Second-order bounds on the kinetic energy of phosphine oxide

Phosphine oxide, H₃PO, has P–O in that order along the threefold axis z, and one H in the yz plane. It has P–H = 1.43 Å, P–O = 1.49 Å and ∠HPO = 118°. Ĥ is the Coulomb Hamiltonian of 6 electrons (20 more are frozen) in 9 orbitals: 7a₁² 3e⁴ of Hartree–Fock (RHF) in cc-pVDZ, and the span of their 6 most occupied MP2 natural virtuals. Its rounded integrals define a finite-basis problem, not the continuum one. Energies are in Eh, with totals counted from E(RHF) = −417.321 Eh. The Fock levels are 7a₁ −0.554 (74% on O), 3e −0.434 (76% on O), 4e 0.711, 8a₁ 0.780, 9a₁ 1.693 and 5e 1.974. Percentages are uncertified weights of orbitals on sets of like atoms and, below, of vectors in excitations i → a of the RHF determinant (only the largest are listed).

ψ is the lowest of 1292 ¹A′ states (in Cs), and A is the kinetic energy, ½Σp² over the 6 active electrons (in Eh). Operators are projected on these states. Enclose ⟨A⟩ in ψ with a width quadratic in the error of the trial states φ: Ritz vectors in the Hartree–Fock determinant's Krylov spaces. A sharp floor under the second level may be used. Bounds are rounded outwards. Widths are taken from the printed bounds; other table entries, intermediate steps and diagnostics use unrounded values.

As exceptions, shares of the width and ratios quoted in the text come from the printed numbers. The bound s on the sine of φ's angle to ψ is rounded up.

The one-electron matrix of A has the rounded eigenvalues 0.75 (×2), 1.26, 2.68 (×2), 3.75, 4.71 (×2), 4.9. Filling the unrounded ones from either end with 3 pairs gives A₋ = 5.4 ≤ A ≤ A₊ = 28.7. The second ¹A′ level (98% 3e → 4e), rounded down, is β = 0.665. A verified Cholesky factorization of Ĥ − β plus a rank-one term proves that only ψ lies below it (this step needs the whole matrix, and is not timed below). Let E and a be the means in φ, r = (Ĥ − E)φ, σ = ‖r‖ and f = (A − a)φ. By Temple and Eckart, the sine of φ's angle to ψ is at most s = σ/√(σ² + (β − E)²).

For x ⊥ φ, subtracting [Ĥ, |x⟩⟨φ| − |φ⟩⟨x|] from A leaves ⟨A⟩ unchanged since ψ is an eigenstate (the hypervirial theorem). In φ, the mean becomes a′ = a − 2⟨r, x⟩ and the spread ρ = ‖f − Kx‖, where K is Ĥ − E projected off φ. Splitting ψ along and across φ then puts ⟨A⟩ between a′ ∓ 2sρ + s²(A∓ − a′ ∓ 2σ‖x‖), and solving Kx ≈ f removes the term linear in s.

Krylov 6 has E = −0.0957 and σ = 0.01020, so s = 0.01020/√(0.01020² + 0.7607²) ≈ 0.0135. It has a = 12.20935, ‖f‖ = 3.515 and ⟨r, f⟩ = 0.00114. On f, K has mean 1.6608 and root mean square 1.7388, so the best multiple is x = (1.6608/1.7388²) f = 0.549 f, with ρ = 3.515×√(1 − (1.6608/1.7388)²) ≈ 1.04. With x minimizing ρ among m vectors f, Kf, …:
m | ms | ρ | ‖x‖ | a′ | 2sρ | lower | upper
0 | – | 3.51 | 0 | 12.20935 | 0.0942 | 12.11 | 12.31
1 | 3 | 1.04 | 1.93 | 12.20810 | 0.0279 | 12.178 | 12.239
2 | 6 | 0.419 | 2.34 | 12.20832 | 0.0112 | 12.195 | 12.223
4 | 11 | 0.154 | 2.45 | 12.20830 | 0.00412 | 12.202 | 12.216
8 | 16 | 0.0130 | 2.49 | 12.20845 | 0.000349 | 12.2068 | 12.2118
16 | 23 | 2.40×10⁻⁵ | 2.49 | 12.20847 | 6.45×10⁻⁷ | 12.2072 | 12.2115

At m = 16 the bounds are 12.20847 − 6.45×10⁻⁷ − 0.000180×(6.81 + 0.051) and 12.20847 + 6.45×10⁻⁷ + 0.000180×(16.49 + 0.051). The two terms in ρ are then 0.030% of the width, against 94% at m = 0. The last x is 75% 3e → 4e, 9.4% 7a₁ → 9a₁ and 6.4% 3e → 5e, and its largest contributions to a′ − a are −0.00046 (7a₁ → 8a₁), −0.00041 (7a₁ 3e → 4e 8a₁) and 0.00036 (3e → 4e).

Diagonalization gives 12.20849, from which these errors are counted. Each row uses the first m within 15% of its best width, and the last column divides its width by 0.122, the distance from RHF's 12.086 to the uncertified true 12.208 (A₋ or A₊ marks a bound no better than that):
φ | dimension | σ | s | error of a | of the last a′ | width at m = 0 | m used | lower | upper | relative width
RHF | 1 | 0.518 | 0.615 | −0.12 | −0.11 | 19 | 4 | 7 | 20 | 110
Krylov 2 | 2 | 0.178 | 0.231 | −0.043 | −0.012 | 4.6 | 4 | 11.6 | 13.3 | 14
Krylov 4 | 4 | 0.0228 | 0.0301 | −0.0020 | −0.00029 | 0.46 | 8 | 12.200 | 12.224 | 0.20
Krylov 6 | 6 | 0.0102 | 0.0135 | 0.00086 | −2.1×10⁻⁵ | 0.20 | 16 | 12.2072 | 12.2115 | 0.035
Krylov 8 | 8 | 0.00187 | 0.00246 | 0.00036 | −1.5×10⁻⁶ | 0.036 | 16 | 12.20845 | 12.20860 | 0.0012

From Krylov 2 to Krylov 8, s falls 94-fold, the plain width 130-fold and the corrected one 11000-fold. The RHF value, 12.085692, is first excluded by Krylov 4, and Krylov 8 proves that correlation in this space raises ⟨A⟩ by 0.12275 to 0.12291 Eh. Of the uncertified shift, 0.122, changes of occupation (chiefly 7a₁ −0.027, 3e −0.047, 4e +0.043, 8a₁ +0.021 and 5e +0.006) supply 0.109. The other 0.013 is off-diagonal, A_pq times the density matrix, with its largest terms from 3e–5e (4×0.877×0.00334 ≈ 0.012), 3e–4e (4×1.52×0.000984 ≈ 0.0060) and 7a₁–8a₁ (2×0.914×(−0.00259) ≈ −0.0047).

Changing P–O from 1.49 Å, with new orbitals, Krylov 8 gives:
P–O | RHF | range | s | m | ρ | a′ | lower | upper
1.70 Å | 12.34 | [5.1, 28.7] | 0.015 | 16 | 7.8×10⁻⁵ | 12.4153 | 12.4137 | 12.4189
2.00 Å | 12.39 | [4.6, 27.6] | 0.072 | 8 | 0.038 | 12.32 | 12.27 | 12.41
2.40 Å | 12.38 | [4.3, 27.1] | 0.22 | 8 | 0.065 | 12.3 | 11.8 | 13.0